Zero-point energy of ⁷⁵As¹²⁷I from local energies

The ³Σ⁻ state of ⁷⁵As¹²⁷I, not rotating and with electron spin ignored, is modelled in cm⁻¹ on the whole line by

H = −0.7014 d²/dx² + V, V = 22360y² + 300y³ + 800y⁴, y = 1 − e⁻ˣ < 1.

Here x = 1.4(r − 2.519) for a bond length r in Å, and the reduced mass 47.109 u gives the kinetic coefficient K = 0.7014. V was fitted to CCSD(T)/def2-TZVPP energies from 2.30 to 2.82 Å (rms error 0.9 cm⁻¹ about its unrounded minimum) and made to keep a single well outside that range; the rounded numbers define H.

Enclose the lowest eigenvalue E₀, and test the spectroscopic formulas for ⁷⁵As¹²⁷I against it. All claims are about this model, not about experiment.

Bounds, including any figure marked "at least", are rounded outwards (lower ones down, upper ones up). Slacks and percentages come from the printed numbers.

Expanding, V = 22360(x² − 0.9866x³ + 0.599x⁴ + …). Perturbation theory then gives levels Y₀₀ + ωₑ(v + ½) − ωₑxₑ(v + ½)², with ωₑ = 2√(0.7014·22360) = 250.4659977, ωₑxₑ = 0.6498787 and Dunham's constant Y₀₀ = 0.0082066.

A Morse curve D(y − η)² has levels (2v + 1)√(KD)(1 − η) − K(v + ½)². With D = 22337 and η = −2.2×10⁻⁵, V minus that curve is about −1.081×10⁻⁵ − 0.9828y + 23y² + 300y³ + 800y⁴, which is at least −0.009 (lowest at y = 0.016). So

E₀ ≥ √(0.7014·22337)·1.000022 − 0.7014/4 − 0.009 ≥ 124.986.

For A = d/dx + W(y), H = K A†A + U with U = V − KW² + K(1 − y)dW/dy, so E₀ ≥ min U. A linear W repeats the Morse comparison. A term wy² in W would cancel the 300y³ at w ≈ 1.20, and keeps U bounded below for |w| < √(800/0.7014) = 33.8. Take

W = −0.4933 + 178.56y + 1.196y²,
U ≈ 125.0713 − 0.0004938y − 4.059y² + 0.4212y³ + 799y⁴.

U has minima 125.0661 at y = −0.051 and 125.0662 at y = 0.050, so E₀ ≥ 125.066. That removes 86% of the Morse bound's slack. It is still 0.013 under the best upper bound below, 125.0786970. In an uncertified grid solution the discarded K⟨A†A⟩ accounts for under 10⁻⁵ cm⁻¹, and the rest is the mean of U above the bound.

From above, take φ = exp(−178.11x − 178.6e⁻ˣ). Integrating by parts, 357.2⟨yⁿ⁺¹⟩ = (0.98 − n)⟨yⁿ⟩ + n⟨yⁿ⁻¹⟩, so ⟨y⟩ = 0.002744, ⟨y²⟩ = 0.00279939846, ⟨y³⟩ = 7.3677×10⁻⁶ and ⟨y⁴⟩ = 2.34695×10⁻⁵. The kinetic energy is 0.7014·178.11/2, and

E₀ ≤ ⟨H⟩ ≈ 62.4631770 + 62.5945495 + 0.0022103 + 0.0187756, at most 125.078713.

The local energy Hφ/φ ≈ 125.102 − 2.505y − 13.23y² + 300y³ + 800y⁴ has variance σ² = 0.011498. Also V ≥ 22300y², which puts E₁ above 373.6. Temple's inequality, E₀ ≥ ⟨H⟩ − σ²/(E₁ − ⟨H⟩), then lowers ⟨H⟩ by 0.011498/(373.6 − 125.078713) ≈ 0.0000463, to E₀ ≥ 125.078666.

Now multiply φ by a polynomial F(y). Any positive ψ gives Barta's bound E₀ ≥ min Hψ/ψ, which is the factorization with W = −ψ′/ψ; a linear program chooses F for it. Temple's bound uses the F of lowest energy (Ritz's). Each slack is the distance below 125.0786970, relative to the anharmonic shift |E₀ − ωₑ/2| = 0.154.

degree ≤ | Barta | slack | Temple | slack | Ritz (upper) | time
0 | 123.04 | 1320% | 125.078666 | 0.020% | 125.078713 | 200 ms
2 | 125.003 | 49% | 125.078666 | 0.020% | 125.078713 | 400 ms
4 | 125.061 | 11% | 125.0786968 | 0.00013% | 125.0786970 | 400 ms
6 | 125.07831 | 0.25% | 125.0786969 | 6.5×10⁻⁵% | 125.0786970 | 700 ms
8 | 125.0786913 | 0.0037% | 125.0786969 | 6.5×10⁻⁵% | 125.0786970 | 2.3 s

Barta's certificate for degree ≤ 6 is F = 1 + 0.003398y + 0.01665y² − 0.3825y³ − 1.09y⁴ − 0.782y⁵ + 1.24y⁶. Its local energy dips to 125.078337 at y = −0.100, 125.078314 at y = −0.008 and 125.078312 at y = 0.081, while φ has an rms width of 0.053 in y. Sturm's theorem shows that neither F nor (H − 125.07831)(Fφ)/φ has a root with y ≤ 1.

Barta's bound passes Temple's for φ alone at degree 8. For ⁷⁵As¹²⁷I the best enclosure is 125.0786969 ≤ E₀ ≤ 125.0786970 cm⁻¹. Hence ωₑ/2 = 125.233 is too high by at least 0.15, ωₑ/2 − ωₑxₑ/4 = 125.07053 is too low by at least 0.0081 and ωₑ/2 − ωₑxₑ/4 + Y₀₀ = 125.0787358 is too high by at least 3.8×10⁻⁵.

Gaps and ratios use the printed bounds unless stated. Intermediate decimals and uncertified values are each rounded from full precision. The final lower bound is the table's at degree 6, and the worked certificates are lower rungs.